Entropy of a five-state model with exclusions on the square lattice

Each site of the infinite square lattice is in one of the states a, b, c, d, e. Nearest neighbours must form one of the pairs aa, ab, ac, bd, be, cd, ee, in either order. All allowed configurations have weight 1. Bound κ = lim Z^(1/N), where Z sums these weights on a rectangle of N sites with free boundaries. The entropy per site is ln κ.

Bounds are rounded outwards (lower ones down, upper ones up), and the gaps between them come from the printed numbers.

Let λₙ and μₙ be the growth factors of Z per row on an open strip and on a cylinder, with rows of n sites. Building Z column by column instead uses a matrix S that is symmetric, because the weights are mirror symmetric. Rayleigh's principle for S, with half of a strip as trial vector, gives κ^(n−m) ≥ λₙ/λₘ for odd m < n, and tr Sⁿ gives κⁿ ≤ μₙ for even n (Calkin–Wilf).

Each growth factor is the top eigenvalue of a transfer matrix T. Rows equivalent under spatial symmetry form one class, as do those joined by a slash, which continue alike. Entry (i, j) sums the weights of all rows of class j that can follow one of class i. Rows that are forbidden, or that nothing can follow, are left out.

Strip of 1, on a, b, c, d, e: T = [1 1 1 0 0; 1 0 0 1 1; 1 0 0 1 0; 0 1 1 0 0; 0 1 0 0 1] has the characteristic factor x⁵ − 2x⁴ − 4x³ + 7x² − 1, so λ₁ ≈ 2.5071.
Strip of 2, on aa, ab, ac, bd, be, cd, ee: T = [1 2 2 0 0 0 0; 1 1 1 1 1 1 0; 1 1 1 1 0 1 0; 0 1 1 1 1 1 0; 0 1 0 1 1 0 1; 0 1 1 1 0 1 0; 0 0 0 0 2 0 1] maps (52, 54, 48, 43, 29, 37, 15) to (256, 263, 234, 211, 141, 182, 73), so 141/29 ≤ λ₂ ≤ 256/52. Numerically, λ₂ ≈ 4.8899. Closing it changes nothing, so μ₂ = λ₂.
Cylinder of 3, on aaa, aab/aac, bee, eee: T = [1 6 0 0; 1 4 0 0; 0 0 2 1; 0 0 3 1] has the characteristic factor x² − 5x − 2, so μ₃ = (5 + √33)/2 ≈ 5.3723.
Cylinder of 4, on aaaa, aaab, aaac, abab, abac, abdb, abdc, abeb, acac, acdc, bdbd, bdbe, bdcd, bebe, beee, cdcd, eeee: T = [1 4 4 2 4 0 0 0 2 0 0 0 0 0 0 0 0; 1 3 3 1 2 1 2 1 1 1 0 0 0 0 0 0 0; 1 3 3 1 2 1 2 0 1 1 0 0 0 0 0 0 0; 1 2 2 1 2 2 4 2 1 2 1 2 2 1 0 1 0; 1 2 2 1 2 2 4 1 1 2 1 1 2 0 0 1 0; 0 1 1 1 2 2 4 2 1 2 1 2 2 1 0 1 0; 0 1 1 1 2 2 4 1 1 2 1 1 2 0 0 1 0; 0 1 0 1 1 2 2 2 0 0 1 2 1 1 1 0 0; 1 2 2 1 2 2 4 0 1 2 1 0 2 0 0 1 0; 0 1 1 1 2 2 4 0 1 2 1 0 2 0 0 1 0; 0 0 0 1 2 2 4 2 1 2 1 2 2 1 0 1 0; 0 0 0 1 1 2 2 2 0 0 1 2 1 1 1 0 0; 0 0 0 1 2 2 4 1 1 2 1 1 2 0 0 1 0; 0 0 0 1 0 2 0 2 0 0 1 2 0 1 2 0 1; 0 0 0 0 0 0 0 1 0 0 0 1 0 1 3 0 1; 0 0 0 1 2 2 4 0 1 2 1 0 2 0 0 1 0; 0 0 0 0 0 0 0 0 0 0 0 0 0 2 4 0 1] maps (172, 157, 150, 249, 231, 224, 206, 132, 218, 193, 208, 124, 190, 82, 22, 176, 14) to (3258, 2983, 2851, 4731, 4393, 4252, 3914, 2511, 4137, 3658, 3945, 2354, 3607, 1557, 418, 3351, 266), so 3258/172 ≤ μ₄ ≤ 3351/176. Numerically, μ₄ ≈ 18.993.

Each eigenvalue lies between a Rayleigh quotient and the largest ratio (Tv)ᵢ/vᵢ of a positive vector (Collatz–Wielandt), and what follows uses those enclosures unrounded, or the exact values. The table takes the best m, and gives the least gap so far in ln κ over the entropy, Δ ≈ 0.730 per site. The time at n = 5 includes finding μ₅.
n | m | κ ≥ | κ ≤ | gap/Δ | time
2 | 1 | 1.9504 | 2.2114 | 17% | <0.01 s
3 | 1 | 1.9881 | – | 15% | <0.01 s
4 | 3 | 2.0497 | 2.0877 | 2.5% | 0.01 s
5 | 3 | 2.0555 | – | 2.1% | 0.04 s
6 | 5 | 2.0678 | 2.0785 | 0.71% | 0.4 s
7 | 5 | 2.0697 | – | 0.58% | 0.5 s
8 | 7 | 2.0738 | 2.0772 | 0.22% | 17 s

Parity matters here: μ₃^(1/3) = 1.751 is below κ.

Altogether 0.7293 ≤ ln κ ≤ 0.7311. With activities exp(∓0.1) for state a, μ₈ gives κ ≤ 2.0191 and κ ≤ 2.1456. By convexity, with κ ≥ 2.0738, its share ρ of the sites obeys 0.267 ≤ ρ ≤ 0.341.